Bounds on the strength of the ¹A′ → ¹A″ line of HSiCl

HSiCl lies in the yz plane, with z pointing from Si to Cl and H on the +y side. It has Si–H = 1.54 Å, Si–Cl = 2.11 Å and ∠HSiCl = 96°. Ĥ is the Coulomb Hamiltonian of 12 electrons (20 more are frozen) in 9 orbitals: 9a′² 10a′² 11a′² 3a″² 12a′² 13a′² of Hartree–Fock (RHF) in cc-pVDZ, and the 3 virtual combinations closest to the STO-3G space. Its rounded integrals define a finite-basis problem, not the continuum one. Energies are in mEh, with totals counted from E(RHF) = −749.011 Eh. The Fock levels are 9a′ −1091 (91% on Cl), 10a′ −673 (53% on Si), 11a′ −516 (57% on Cl), 3a″ −473 (95% on Cl), 12a′ −469 (82% on Cl), 13a′ −350 (67% on Si), 4a″ 107 (95% on Si), 14a′ 282 (76% on Si) and 15a′ 423 (59% on Si). Percentages are uncertified weights of orbitals on atoms and, below, of vectors in excitations i → a of the RHF determinant (only the largest are listed). The active orbitals are then relaxed to minimize the mean energy of the two states below (CASSCF), and keep their names.

ψ₀ is the lowest of 1316 ¹A′ states and ψ₁ the lowest of 1204 ¹A″ states (in Cs), ω above it. Bound T = |⟨ψ₁|Σx|ψ₀⟩|, with the sum over electrons, in bohr, and this component's oscillator strength f = ⅔ωT² (ω in Eh), given sharp floors under the next level of each symmetry. The trial pairs φ₀, φ₁ start from the determinant with RHF's occupations and its best combination of single excitations (rank 0/1), and are improved by configuration interaction up to the given excitation ranks. Bounds are rounded outwards. Widths are taken from the printed bounds; other table entries, intermediate steps and diagnostics use unrounded values.

As an exception, the bounds on f come from the printed ones on T and ω. The sines s₀ and s₁ and the margin e are rounded up, and the percentage after “at least” down.

ψ₁ is 92% 13a′ → 4a″. The second levels, rounded down and proved by untimed Cholesky factorizations, are β = 196 for ¹A′ (77% 3a″ → 4a″) and 175 for ¹A″ (90% 12a′ → 4a″). Filling the highest eigenvalues of x in these orbitals, 1.41, 0.95, 0, 0, 0 and 0, with 12 electrons gives ‖Σx‖ ≤ 4.8.

A trial state with mean energy E and spread σ is within an angle tan θ ≤ σ/(β − E) of its target; call the resulting sines s₀ and s₁. Let t = |⟨φ₁|Σx|φ₀⟩|, and let Δ_j = √(‖Σx φ_j‖² − t²) be the size of whatever else the operator makes of φ_j. Splitting each ψ along and across its φ, Cauchy–Schwarz puts T within e = s₁Δ₀ + s₀Δ₁ + s₀s₁‖Σx‖ of t cos θ₀ cos θ₁.

At rank 4/5, tan θ₀ ≤ 7.800/(196 + 37.634) and tan θ₁ ≤ 2.281/(175 − 58.790), so s₀ = 0.0334 and s₁ = 0.0197. There t = 0.5661, Δ₀ = 1.49 (84% 10a′ → 4a″ and 8.0% 12a′ → 4a″) and Δ₁ = 1.37 (40% 10a′ 13a′ → 4a″² and 39% 13a′² → 4a″²). So e = 0.0197×1.49 + 0.0334×1.37 + 0.0334×0.0197×4.8 ≈ 0.079, and T lies between 0.9993×0.5661 − e and 0.5661 + e, in [0.48, 0.65]. Temple's corrections σ²/(β − E) are 0.260 and 0.0448, which put ω in [96.37, 96.69] about E₁ − E₀ = 96.424.
trial pair | dimensions | ms | t | Δ₀ | Δ₁ | s₀ | s₁ | T | ω | f
rank 0/1 | 1/7 | 0.5 | 0.7602 | 1.59 | 1.50 | 0.738 | 0.964 | [0, 6.9] | [−716, 339] | ≤ 11
rank 2/3 | 106/374 | 11 | 0.5795 | 1.50 | 1.37 | 0.235 | 0.387 | [0, 2.0] | [75, 110] | [0, 0.30]
rank 3/4 | 396/824 | 91 | 0.5750 | 1.50 | 1.37 | 0.183 | 0.177 | [0, 1.3] | [91, 104] | [0, 0.12]
rank 4/5 | 891/1129 | 300 | 0.5661 | 1.49 | 1.37 | 0.0334 | 0.0197 | [0.48, 0.65] | [96.37, 96.69] | [0.014, 0.028]
rank 5/6 | 1216/1204 | 480 | 0.5660 | 1.49 | 1.37 | 0.0158 | <10⁻⁷ | [0.544, 0.588] | [96.439, 96.499] | [0.0190, 0.0223]

At rank 4/5, 59% of e comes from the lower state's angle alone; the upper state is 116 below its β, and the lower one 234. At rank 5/6, where one trial state is all but exact, T's interval, of first order in the errors, is 7.8% of its middle wide, while ω's, of second order, is 0.062%. This space has no diffuse or outer correlating orbitals, so the real line can lie far from the model's. The starting pair gives f = 0.0418, at least 87% too high.

Varying Si–Cl, with new orbitals, rank 5/6 gives (omitting any geometry where the exact T or ω is too small, or ψ₁ is far from the starting φ₁):
Si–Cl | upper state | s₀ | s₁ | T | ω
1.80 Å | 93% 13a′ → 4a″ | 0.0146 | <10⁻⁷ | [0.582, 0.625] | [97.942, 97.995]
2.11 Å | 92% 13a′ → 4a″ | 0.0158 | <10⁻⁷ | [0.544, 0.588] | [96.439, 96.499]
2.50 Å | 89% 13a′ → 4a″ | 0.0308 | <10⁻⁷ | [0.442, 0.526] | [93.79, 93.94]
2.80 Å | 78% 13a′ → 4a″ | 0.0614 | <10⁻⁷ | [0.17, 0.34] | [81.36, 81.74]

The energy ω falls at each step from 1.80 Å to 2.80 Å.